Proving the ground-state spin of a complete bipartite graph of 2 and 4 sites as a site energy varies

The six sites have one orbital each, and the eight bonds are 2–3, 1–3, 1–4, 1–5, 1–6, 2–4, 2–5 and 2–6. The Hamiltonian is H = −t Σ hᵢⱼ + Σ εᵢnᵢ + U Σ nᵢ↑nᵢ↓, where hᵢⱼ = Σσ (c†ᵢσ cⱼσ + h.c.) hops along a bond. Here t = 1 and U = 8, so energies are in units of t. The site energy εᵢ is −1 on sites 1 and 2, and 0 elsewhere.

Let H(λ) be this Hamiltonian with the energy of sites 3, 4 and 5 lowered by λ. E(S) is the finite model's lowest energy with four electrons and total spin S. Which spin is lowest at each point of 0 ≤ λ ≤ 1.5?

Lower bounds are rounded down, intervals where the spin is proved are rounded inwards, and those that contain a crossing outwards. Percentages come from the printed intervals.

Values on a grid prove nothing in between, but each E is a minimum of functions linear in λ, and so is concave. It therefore lies above the chord through any two lower bounds, between their points, and below the straight line ⟨H(λ)⟩ of any one trial state, whose slope is that state's occupation of the shifted sites, with a minus sign. The lower bounds below come from verified Cholesky factorizations (the numbers of multiplets are 105 for S = 0 and 105 for S = 1; 0.1 s in all), and the lines from the lowest state at each point, rounded upwards.

λ | E(0) ≥ | line above E(0) | E(1) ≥ | line above E(1) | other spins ≥
0 | −5.4228 | −5.4227 − 2.1209λ | −5.3341 | −5.334 − 1.764λ | −4.3723
0.46 | −6.4345 | −5.3889 − 2.2728λ | −6.4302 | −5.2743 − 2.5127λ | −5.4450
0.5 | −6.5257 | −5.3833 − 2.2846λ | −6.5309 | −5.2719 − 2.5178λ | −5.5393
1.5 | −8.9374 | −5.1522 − 2.5234λ | −9.1125 | −5.1449 − 2.645λ | −7.9525

The lines above E(1) from λ = 0.5 and 1.5 meet at λ ≈ 0.99843, at a height of −7.7857. The nearest rival chord, under E(0), is at −7.7278 there and clears both ends too, so S = 1 on that whole interval. Between λ = 0.46 and 0.5, the chord under E(1) minus the line −5.3889 − 2.2728λ above E(0) goes from 0.004188 to −0.0056, which gives S = 0 from 0.46 up to 0.477. Between λ = 0.5 and 0.46, the chord under E(0) minus the line −5.2719 − 2.5178λ above E(1) goes from 0.0051 to −0.004412, which gives S = 1 from 0.5 down to 0.4786. The points were chosen one at a time, each near the middle of a long stretch that was still open. Using every interval's chords and the lines from its two ends, they decide this much:

point added | proved | share of the range left open
0 and 1.5 | S = 0 on (0, 0.22); S = 1 on (0.93, 1.5) | 47%
0.5 | S = 0 on (0, 0.451); S = 1 on (0.484, 1.5) | 2.2%
0.46 | S = 0 on (0, 0.4772); S = 1 on (0.4786, 1.5) | 0.093%

The singlet and the triplet cross somewhere in 0.4772 ≤ λ ≤ 0.4786. At λ = 0.46 their lines' slopes are −2.2728 and −2.5127, so raising λ favours the triplet.